The transverse-field Ising model on a 16-site fragment of the simple cubic lattice, at Γ = 1

With Pauli matrices on 16 sites, H = C − Γ Σ Xᵢ and C = Σ J ZᵢZⱼ over 26 bonds:
J = 1 on 1–2, 1–5, 2–6, 3–4, 3–5, 3–9, 4–6, 4–10, 5–6, 5–7, 5–11, 6–8, 6–12, 7–8, 7–13, 8–14, 9–10, 9–11, 10–12, 11–12, 11–13, 11–15, 12–14, 12–16, 13–14, 15–16
Bound the lowest energy E₀.

Bounds are rounded outwards (lower ones down, upper ones up), and the values g(b) are rounded down before they are summed. Errors come from the printed bounds.

C is least, −26, in 2 configurations, such as {2,4,5,8,9,12,13,15} down. So −26 − 16×1 = −42 ≤ E₀ ≤ −26. Give each site half of its bonds' energy, of size at most ½Σ|J|. Xᵢ anticommutes with that, so E₀ ≥ −4×√(1² + 1²) − 8×√(1² + 1.5²) − 4×√(1² + 2.5²) ≥ −30.850.

No off-diagonal element is positive, so E₀ ≥ min Hψ/ψ over configurations, for any ψ > 0 (Barta). Take ψ = r^(C/2) with r = 0.694. If flipping site i raises C by 2bᵢ, then Hψ/ψ = Σ g(bᵢ) with g(b) = −b/2 − 0.694ᵇ, which is at least −2.661 at b = 5, −1.835 at 3, −1.482 at 2, −1.194 at 1, −1 at 0, −0.941 at −1, −1.077 at −2, −1.492 at −3, −3.712 at −5. The worst configuration at 7 of the 25 values of C:
C | configurations | down spins of the worst | Hψ/ψ
−26 | 2 | {2,4,5,8,9,12,13,15} | 4g(5) + 8g(3) + 4g(2) ≥ −31.252
−22 | 12 | {2,4,5,8,9,12,13} | 3g(5) + 9g(3) + 2g(2) + g(0) + g(−2) ≥ −29.539
−20 | 16 | {2,4,5,8,9,12,15} | 3g(5) + 6g(3) + 4g(2) + 2g(1) + g(−3) ≥ −28.801
−8 | 2768 | {4,5,8,9,13} | g(5) + 6g(3) + 4g(1) + g(0) + 3g(−2) + g(−5) ≥ −26.39
0 | 10,832 | {2,4,8,9,15} | 3g(3) + 2g(2) + 3g(1) + 2g(0) + 3g(−1) + g(−3) + 2g(−5) ≥ −25.79
8 | 2768 | {4,8,9} | 3g(3) + 2g(1) + 3g(−1) + 4g(−2) + 2g(−3) + 2g(−5) ≥ −25.432
26 | 2 | {} | 4g(−2) + 8g(−3) + 4g(−5) ≥ −31.092
The other 18 values of C give at least −29.2, so Barta's bound is E₀ ≥ −31.252.

The eigenvector certifies −28.74636 ≤ E₀ ≤ −28.74635. It has mean X ≈ 0.34, and weight ≈ 0.59 on the 2 minima of C. Optimized Barta and Rayleigh bounds, with sizes counted after symmetry, and errors from that upper end relative to the 2.74635 that it gains below −26:
  log ψ ∝ C (1 parameter, 0.1 s): −31.235 (91%) and −28.163 (21%)
  a weight per bond (7 parameters, 0.2 s): −30.554 (66%) and −28.328 (15%)
  + ZᵢZⱼ at distance 2 (15 parameters, 0.5 s): −29.099 (13%) and −28.616 (4.7%)
  + all ZᵢZⱼ (25 parameters, 0.3 s): −28.962 (7.9%) and −28.679 (2.5%)
  + any function of each bᵢ (29 parameters, 0.9 s): −28.818 (2.6%) and −28.734 (0.45%)
Minimizing ⟨H⟩ subject only to ⟨O†O⟩ ≥ 0 needs no enumeration. It gives −29.046 (11%; 78 moments) with O spanned by 1 and single Paulis, −29.046 (11%; 177 moments) with bond ZZ too and −28.758 (0.42%; 1196 moments, 3 s) with all bond strings.

The two simple lower bounds at other fields, each retuned:
Γ | anticommutation ≥ | r | Barta ≥ | E₀ ≤
0.25 | −26.34 | 0.5 | −26.54 | −26.17
3 | −55.11 | 0.8546 | −55.22 | −50.49
10 | −162.33 | 0.9515 | −162.34 | −160.65